The Hartree–Fock weight in acrylonitrile, from energy moments

Acrylonitrile, C₃H₃N, is the planar all-trans zigzag CH₂–CH(CN), numbered 1 to 2 in that order, with C3–N4 on C2. Its chain bonds lie in the yz plane at ±30° to +y, with the even atoms towards +z, and all its angles are 120° (180° at a triple bond), with the zigzag continued by the CN on C2. It has C1–C2 = 1.34, C2–C3 = 1.43, C3–N4 = 1.16 and C–H = 1.09 Å. Ĥ is the Coulomb Hamiltonian of 4 π electrons (24 more are frozen) in 4 orbitals: π₁² π₂² of Hartree–Fock (RHF) in cc-pVDZ, and the 2 virtual π combinations closest to the STO-3G space. Its rounded integrals define a finite-basis problem, not the continuum one. Energies are in mEh, with totals counted from E(RHF) = −169.780 Eh. The Fock levels are π₁ −516 (40% on C3), π₂ −393 (36% on C1), π₃ 186 (46% on C1) and π₄ 403 (42% on C3). Percentages are uncertified weights of orbitals on atoms and, below, of vectors in excitations i → a of the RHF determinant (only the largest are listed).

ψ is the lowest of 20 ¹A′ states (in Cs), with energy E₀. Bound w = |⟨Φ|ψ⟩|², for the RHF determinant Φ, from its Lanczos coefficients a_k (diagonal) and b_k, which encode its energy moments, and a sharp floor under the second level. Bounds are rounded outwards. Widths are taken from the printed bounds; other table entries, intermediate steps and diagnostics use unrounded values.

As exceptions, (V/D)², the share of the variance and the share of the slack come from the printed numbers.

The second ¹A′ level (29% π₁ → π₃), rounded down, is β = 337. A verified Cholesky factorization of Ĥ − β plus a rank-one term proves that only ψ lies below it (this step needs the whole matrix, and is not timed below). So w is Φ's whole weight below 337. These are the heaviest excitations in ψ, each with the norm V and mean energy D of its part of ĤΦ, and the first-order weight (V/D)² (all uncertified):
excitation | coupling V | energy D | (V/D)² | weight in ψ
π₂² → π₃² | 93 | 645 | 0.021 | 0.023
π₁ π₂ → π₃ π₄ | 116 | 1104 | 0.011 | 0.021
π₁² → π₄² | 80 | 1201 | 0.0044 | 0.0057
π₁² → π₃² | 68 | 1019 | 0.0045 | 0.0048
π₂² → π₄² | 69 | 1142 | 0.0037 | 0.0032

Their V² make up 89% of the variance, b₁² = 205.83². With a₁ = 0, Cantelli's inequality gives w ≥ 337²/(337² + 205.83²) ≈ 0.728. Next, a₂ = 837.88, so the Ritz values are 418.94 ∓ √(418.94² + 205.83²) = −47.83 and 885.71. As E₀ is below the first, averaging (Ĥ − 885.71)² in Φ gives w ≤ (205.83² + 885.71²)/933.54² ≈ 0.949 (Gauss). For the other side, the pivots of the Lanczos matrix minus β start from d₁ = −337, with d₂ = 837.88 − 337 + 205.83²/337 = 626.6. Closing the chain with a* = β + b₂²/d₂ = 337 + 296.68²/626.6 = 477.5 makes β an eigenvalue, with the levels −57.9, 337 and 1036.3 (Gauss–Radau) and the lowest eigenvector (1, −0.2814, 0.1559). No spectrum with these moments has less weight below β (Chebyshev–Markov–Stieltjes), so w ≥ 1/(1 + 0.2814² + 0.1559²) ≈ 0.906.

Repeating this for 6 steps (0.4 ms to find a_k and b_k), the lowest levels also enclose E₀ (Lehmann, Ritz). The last column uses the uncertified w = 0.93537:
k | a_k | b_k | d_k | a* | E₀ ≥ | E₀ ≤ | w ≥ | w ≤ | width/(1 − w)
1 | 0 | 206 | −337 | 211 | −125.8 | 0 | 0.728 | 1 | 4.2
2 | 838 | 297 | 627 | 477 | −58.0 | −47.8 | 0.906 | 0.949 | 0.67
3 | 1295 | 431 | 818 | 564 | −52.6 | −51.4 | 0.9320 | 0.9386 | 0.10
4 | 1081 | 345 | 517 | 567 | −52.09 | −51.95 | 0.9350 | 0.9361 | 0.017
5 | 939 | 411 | 372 | 793 | −52.053 | −52.029 | 0.93532 | 0.93555 | 0.0036
6 | 1085 | 419 | 292 | 938 | −52.0488 | −52.0451 | 0.935361 | 0.935405 | 0.00068

At k = 3, 51% of the slack is in the lower bound, whose spectrum puts 0.017 at 337. The true second level has 0.0025, and the heaviest excited levels have 0.020 at 613 (37% π₂² → π₃²), 0.0067 at 700 (29% π₁ π₂ → π₃²) and 0.018 at 814 (27% π₁ π₂ → π₃ π₄), uncertified. Lowering β to 142 or 26 would leave w ≥ 0.919 or 0.851. Knowing E₀ = −52.05 would give Eckart's w ≥ 337/389.05 ≈ 0.866, and Gordon's w ≤ 1/(1 + (52.05/205.83)²) ≈ 0.940, and then [0.9303, 0.9363] at k = 2, [0.93485, 0.93552] at k = 3 and [0.935330, 0.935395] at k = 4.

Varying C1–C2, with new orbitals each time:
C1–C2 | b₁ | a₂ | b₂ | β | w ≥ (Cantelli) | w at k = 2 | w later | heaviest excitation
1.20 Å | 205 | 903 | 279 | 401 | 0.792 | [0.928, 0.956] | [0.9455, 0.9489] at k = 3 | 2.3% π₁ π₂ → π₃ π₄
1.34 Å | 206 | 838 | 297 | 337 | 0.728 | [0.906, 0.949] | [0.9350, 0.9361] at k = 4 | 2.3% π₂² → π₃²
1.50 Å | 207 | 779 | 327 | 278 | 0.643 | [0.869, 0.942] | [0.9157, 0.9182] at k = 4 | 4.0% π₂² → π₃²
1.60 Å | 208 | 749 | 347 | 247 | 0.585 | [0.840, 0.938] | [0.9004, 0.9044] at k = 4 | 5.4% π₂² → π₃²

So w falls at each step from 1.20 Å to 1.60 Å.